Rydberg blockade on a 13-site patch of the Lieb lattice, at detuning Δ = 3

13 atoms sit on a square grid of spacing 1 (dots are empty):
  .  1  2  3  .
  4  .  5  .  6
  7  8  9 10 11
 12  .  .  . 13
A radius of 1.6 blockades 22 pairs: 1–2, 1–4, 1–5, 2–3, 2–5, 3–5, 3–6, 4–7, 4–8, 5–8, 5–9, 5–10, 6–10, 6–11, 7–8, 7–12, 8–9, 8–12, 9–10, 10–11, 10–13, 11–13. No such pair may be doubly excited. In units of half the Rabi frequency, H = −Σ σˣᵢ − Δk on the allowed configurations, where k counts excited atoms and Δ = 3. Bound the lowest energy E₀.

Bounds, including those on Hψ/ψ, ⟨k⟩ and the cliques' levels, are rounded outwards (lower ones down, upper ones up). Widths come from the printed bounds.

Keeping the blockade only inside the cliques {1,4}, {2,3,5}, {6,10,11}, {7,8,12}, {9}, {13} enlarges the space, which can only lower the energy. Each clique is then a superatom whose drive grows as √size, with lowest level −(3 + √(9 + 4×3))/2 > −3.792, −(3 + √(9 + 4×2))/2 > −3.562 and −(3 + √(9 + 4×1))/2 > −3.303, so E₀ ≥ −3×3.792 − 3.562 − 2×3.303 = −21.544.

Off-diagonal elements are ≤ 0, so E₀ ≥ min Hψ/ψ for any ψ > 0 (Barta). The N(k) configurations with k excitations leave at most F(k) atoms free to be excited. Take ψ = 1.66ᵏ. Then Hψ/ψ (last column) is lowest for an excited set that leaves the most free:
k | N | such a set | its free atoms | F | −k/1.66 − 3k − 1.66F ≥
0 | 1 | {} | {1…13} | 13 | −21.58
1 | 13 | {12} | {1…6,9,10,11,13} | 10 | −20.21
2 | 56 | {4,12} | {2,3,5,6,9,10,11,13} | 8 | −20.49
3 | 97 | {2,4,12} | {6,9,10,11,13} | 5 | −19.11
4 | 65 | {2,4,9,12} | {6,11,13} | 3 | −19.39
5 | 17 | {2,4,6,9,12} | {13} | 1 | −19.68
6 | 1 | {2,4,6,9,12,13} | {} | 0 | −21.62
So this ψ gives E₀ ≥ −21.62. From above, ψ = 7.1ᵏ weights the rows by N×50.41ᵏ, mostly k = 4 (1.9%), k = 5 (24.7%) and k = 6 (73.3%). The unrounded weights give ⟨k⟩ ≥ 5.713, so E₀ ≤ −(3 + 2/7.1)⟨k⟩ ≤ −18.74.

Now let ψ be any function of k. Barta gives E₀ ≥ −20.21 if every ratio r(k) = ψ(k+1)/ψ(k) has F(k)r(k) ≤ 20.21 − 3k − k/r(k−1). Rounding each down:
  r(0) = 20.21/13 → 1.554
  r(1) = (20.21 − 3 − 1/1.554)/10 → 1.656
  r(2) = (20.21 − 6 − 2/1.656)/8 → 1.625
  r(3) = (20.21 − 9 − 3/1.625)/5 → 1.872
  r(4) = (20.21 − 12 − 4/1.872)/3 → 2.024
  r(5) = (20.21 − 15 − 5/2.024)/1 → 2.739
and finally 20.21 − 18 − 6/2.739 ≈ 0.019 ≥ 0. This is a tridiagonal eigenproblem with squared off-diagonals (k+1)F(k) = 13, 20, 24, 20, 15, 6. Rayleigh's upper bound replaces F(k) by its mean (k+1)N(k+1)/N(k), giving 13, 2²×56/13 ≈ 17.2, 3²×97/56 ≈ 15.6, 4²×65/97 ≈ 10.7, 5²×17/65 ≈ 6.54, 6²×1/17 ≈ 2.12.

Or each excited atom brings its own factor:
atoms | neighbours | factor | true occupation ≈
12, 13 | 12: {7,8} | 2.66 | 0.91
1, 3 | 1: {2,4,5} | 0.86 | 0.001
2 | 2: {1,3,5} | 2.64 | 0.91
4, 6 | 4: {1,7,8} | 2.66 | 0.91
7, 11 | 7: {4,8,12} | 0.79 | 0.001
9 | 9: {5,8,10} | 2.76 | 0.91
8, 10 | 8: {4,5,7,9,12} | 0.34 | <0.0001
5 | 5: {1,2,3,8,9,10} | 0.27 | 0.001
Of the 250 configurations, none is worse than the first of these three:
  none excited, all free: −2×0.86 − 2.64 − 4×2.66 − 0.27 − 2×0.79 − 2×0.34 − 2.76 ≥ −20.290
  {2,4,6,9,12,13} excited, none free: −18 − 1/2.64 − 4/2.66 − 1/2.76 ≥ −20.245
  {1,3,7,9,11} excited, none free: −15 − 2/0.86 − 2/0.79 − 1/2.76 ≥ −20.220
So E₀ ≥ −20.290, against −21.62 with one factor.

Barta's and Rayleigh's bounds, each optimized separately, with parameters counted after symmetry and widths relative to the 1.8273 that driving provably gains below −18:
  ψ(k), from the two tridiagonal eigenvalues (6 parameters): [−20.2007, −18.8063], 76%
  a factor per excited atom (8 parameters): [−20.2475, −19.8269], 23%
  × a function of k (13 parameters): [−19.9212, −19.8270], 5.2%
  × a factor per free atom (20 parameters, 0.2 s): [−19.8317, −19.8273], 0.24%
  × pair factors at distance 2 in the blockade graph (31 parameters, 0.1 s): [−19.8304, −19.8273], 0.17%
  eigenvector (all 250 configurations): [−19.8274, −19.8273]

Eigenvectors also give E₀ ≥ −18.4662 at Δ = 2.75 and −21.2061 at 3.25. By concavity in Δ, the ground state's ⟨k⟩ lies between 4(19.8273 − 18.4662) = 5.4444 and 4(21.2061 − 19.8273) = 5.5152. So a measurement finds the one maximum independent set with probability ≥ ⟨k⟩ − 5 ≥ 0.4444 (numerically 0.58).